Weighted clusters for a compass-type model on the J₁–J₂ face-centred cubic lattice, K = (−1, −0.5, −0.2)

Spins 1/2 with Pauli matrices σ = (X, Y, Z) sit on the infinite J₁–J₂ face-centred cubic lattice. Its 3D cell has two sites (A1, A2), and A1(1,0,0) is A1 shifted by (1,0,0) cells. Each cell's 18 bonds form three symmetry classes:
class 1, K₁ = −1: x-bonds A1–A1(1,0,0), A1–A1(0,1,0), A1–A1(1,−1,0); y-bonds A2–A2(1,0,0), A2–A2(0,1,0), A2–A2(1,−1,0) (first neighbours, making sheets)
class 2, K₂ = −0.5: z-bonds A1–A2, A1–A2(1,0,0), A1–A2(0,1,0), A1–A2(0,0,−1), A1–A2(0,1,−1), A1–A2(−1,1,−1) (first neighbours, making a connected net)
class 3, K₃ = −0.2: z-bonds A1–A2(1,1,0), A1–A2(1,−1,0), A1–A2(−1,1,0), A1–A2(1,0,−1), A1–A2(−1,0,−1), A1–A2(−1,2,−1) (second neighbours, making separate nets)
H = Σ K σᵞᵢσᵞⱼ counts each bond once. Here γ is the bond's own axis. Bound the ground-state energy per site, e.

Bounds are rounded outwards (lower ones down, upper ones up). Unless stated otherwise, gaps and percentages come from the printed numbers.

Let k₁, k₂, k₃ be the means of ⟨σᵞσᵞ⟩ over each class. Then e = −3k₁ − 1.5 k₂ − 0.6 k₃. A symmetry that permutes the bonds' axes permutes X, Y and Z with them, by a rotation that includes time reversal if the permutation is odd. A site's half of its bonds splits by axis into anticommuting sums, with norms (3, 2.1) at A1. Their squares add, so e ≥ −√(3² + 2.1²) ≥ −3.6620.

Any state bounds e from above. These repeat a unit along the given cell vectors, perhaps with commuting or disjoint gates on top, so that interval arithmetic can evaluate them on the infinite lattice.
optimized unit | repeated by | e ≤
two unentangled spins | (1,0,0) (0,1,0) (0,0,1) | −3 + 10⁻⁶
two spins with 18 commuting gates exp(−iθSᶻSᶻ), one a bond, in local axes | (1,0,0) (0,1,0) (0,0,1) | −3.0369
one 16-site cluster | (2,−1,1) (1,2,0) (1,−1,−1) | −3.0129
one 14-site cluster joined by two 4-site and two 3-site gates | (2,0,1) (1,−1,−1) (1,−2,1) | −3.0179

For Anderson's cluster bound, spread one cell's total couplings, −6 for k₁, −3 for k₂ and −1.2 for k₃, over the matching terms in a cluster, to make an operator W. Averaged over its symmetry copies, ⟨W⟩ = 2e in the ground state, so e ≥ λ/2 for its lowest eigenvalue λ. The weights can be tuned, and other terms added with weights that cancel over equivalent places, since neither changes that average. These are six of 50 clusters tried with tuned weights, each the best trade-off of bound and simplicity in its size range, except III, picked as a weaker contrast:
I, a 5-site simplex: A1, A2, A1(−1,0,0), A2(0,1,0), A2(−1,1,0)
II, a 5-site simplex with two of its 38 neighbours: A1, A2, A1(−1,0,0), A2(0,1,0), A2(−1,1,0), A1(−1,1,0), A1(0,−1,0)
III, a 6-site simplex with two of its 38 neighbours: A1, A2, A1(−1,0,0), A2(0,1,0), A1(−1,1,0), A2(−1,1,0), A1(0,0,1), A2(−1,1,−1)
IV, a class-1 triangle with six of its 31 neighbours: A1, A1(1,0,0), A1(0,1,0), A2(1,0,0), A2(0,1,0), A2(1,1,0), A1(1,1,0), A1(1,−1,0), A1(−1,1,0)
V, A1 with ten of its 18 neighbours: A1, A1(0,−1,0), A1(−1,1,0), A2, A2(−1,1,−1), A1(0,1,0), A1(1,−1,0), A2(1,0,0), A2(0,1,−1), A2(0,1,0), A2(0,0,−1)
VI, A1 with twelve of its 18 neighbours: A1, A1(1,0,0), A1(−1,0,0), A1(0,1,0), A1(0,−1,0), A1(1,−1,0), A1(−1,1,0), A2, A2(1,0,0), A2(0,1,0), A2(0,0,−1), A2(0,1,−1), A2(−1,1,−1)

The table has certified lower bounds on e, with the number of free weights in brackets. The gap is from a row's best bound to the best trial state's energy, relative to that energy's magnitude, 3.0369.
cluster | sites | bonds by class | equal weights | tuned weights | added pair terms | added four-site terms | gap | seconds
I | 5 | 4+4+2 | −3.3596 | −3.3408 (3) | −3.2106 (11) | −3.2099 (30) | 5.7% | 0.1
II | 7 | 8+7+3 | −3.1796 | −3.1652 (8) | −3.1580 (27) | −3.1545 (177) | 3.9% | 1
III | 8 | 6+12+3 | −3.2398 | −3.2042 (1) | −3.2042 (3) | −3.2042 (6) | 5.5% | 0.5
IV | 9 | 12+9+3 | −3.1690 | −3.1308 (3) | −3.1184 (12) | −3.1119 (57) | 2.5% | 7
V | 11 | 12+14+8 | −3.1153 | −3.1042 (7) | −3.0950 (33) | not run | 1.9% | 2
VI | 13 | 18+18+12 | −3.1008 | −3.0870 (3) | −3.0822 (12) | not run | 1.5% | 8
On VI, tuned weights close 22% of the gap from −3.1008 and added pair terms 7.5%. The 7 sites of II beat the 8 of III by 0.0497.

Number the sites of V from 1 to 11. Each row's terms share its weight evenly.
for | terms | equal weight | mean in a ground state of that W | tuned weight
k₁ | 1–2, 1–3, 1–6, 1–7 | −2 | 0.922 | −3.9
k₁ | 2–7, 3–6 | −1 | 0.926 | 0.3
k₁ | 4–8, 5–9 | −1 | 0.933 | −1.2
k₁ | 4–10, 5–11, 8–10, 9–11 | −2 | 0.933 | −1.2
k₂ | 1–4, 1–5, 1–8, 1–9 | −6/7 | 0.141 | −1.5
k₂ | 1–10, 1–11 | −3/7 | 0.139 | −0.7
k₂ | 2–4, 3–5, 6–9, 7–8 | −6/7 | 0.177 | −0.4
k₂ | 2–11, 3–10, 6–10, 7–11 | −6/7 | 0.177 | −0.4
k₃ | 2–5, 3–4, 6–8, 7–9 | −0.6 | 0.145 | −0.6
k₃ | 2–8, 3–9, 4–7, 5–6 | −0.6 | 0.152 | −0.6
Equal weights let k₂ be 0.139 on 1–10 but 0.177 on the equivalent 2–4. Tuning gives these two terms the weights −0.35 and −0.10, and both means become 0.142 in a mixture of the tuned W's lowest states. With these rounded weights, interval Cholesky factorization proves W ≥ −6.2088, so e ≥ −3.1044. The table's −3.1042 comes from a separate certificate, with the weights tuned to seven decimals.

That optimum still tells apart operators that the lattice makes equivalent. Added terms equalize the sets (a), (b) and (c) in turn, each the best of up to four tried, using seven of the 26 further free weights.
set | added terms | mean just before its turn | weight
(a) | Y₁Y₆, Y₁Y₇, Y₁Y₂, Y₁Y₃ | −0.040 | 1.03
(a) | Y₂Y₇, Y₃Y₆ | −0.030 | 0.621
(a) | X₄X₈, X₅X₉ | −0.132 | 1.894
(a) | X₄X₁₀, X₅X₁₁, X₈X₁₀, X₉X₁₁ | −0.090 | −3.545
(b) | Z₁Z₆, Z₁Z₇, Z₁Z₂, Z₁Z₃ | 0.097 | 0.874
(b) | Z₂Z₇, Z₃Z₆ | 0.094 | 0.536
(b) | Z₄Z₈, Z₅Z₉ | 0.094 | 2.119
(b) | Z₄Z₁₀, Z₅Z₁₁, Z₈Z₁₀, Z₉Z₁₁ | 0.095 | −3.529
(c) | Z₂Z₉, Z₃Z₈, Z₄Z₆, Z₅Z₇ | 0.083 | −0.388
(c) | Z₂Z₁₀, Z₃Z₁₁, Z₆Z₁₁, Z₇Z₁₀ | 0.090 | 0.388
The ten earlier weights are now −3.36, 0.838, −0.427, −3.051, −1.581, −0.51, −0.772, −0.137, −0.422, −0.778. With this rounding, W ≥ −6.1926, so e ≥ −3.0963, a gain of 0.0081. With unrounded weights, the three steps bring 78%, 10% and 12% of the gain. The table's −3.0950 comes from a separate certificate, with all 33 free weights tuned to seven decimals.

The best lower bound is the table's entry for VI with added pair terms, whose certificate isn't printed. So −3.0822 ≤ e ≤ −3.0369, which is 0.0369 to 0.0822 below the unentangled state's −3.
uncertified mean | optimum of cluster VI | best trial state | difference × coefficient in e
k₁ | 0.9558 | 0.9872 | −0.0942
k₂ | 0.0988 | 0.0431 | 0.0836
k₃ | 0.1108 | 0.0179 | 0.0557
The last column adds up to 0.0451, which differs from cluster VI's gap of 0.0453 owing to rounding.

Retuning cluster V, without added terms, at other values of K₃ gives these bounds, beside its uncertified means:
K₃ | e ≥ | k₁ | k₂ | k₃
−0.8 | −4.1850 | 0.25 | 0.88 | 0.89
−0.6 | −3.6786 | 0.37 | 0.77 | 0.79
−0.4 | −3.2809 | 0.67 | 0.45 | 0.49
0 | −3.0459 | 0.98 | 0.08 | 0.03
0.2 | −3.0804 | 0.97 | 0.07 | −0.09
0.6 | −3.2917 | 0.85 | 0.13 | −0.31
Used as a trial state at another K₃, the original ground state has energy e + (3k₃)(K₃ + 0.2), which can't be below that row's bound. Since e ≤ −3.0369, K₃ = 0 gives k₃ ≥ (−3.0459 + 3.0369)/0.6 ≥ −0.015 and K₃ = −0.4 gives k₃ ≤ (−3.2809 + 3.0369)/(−0.6) ≤ 0.407.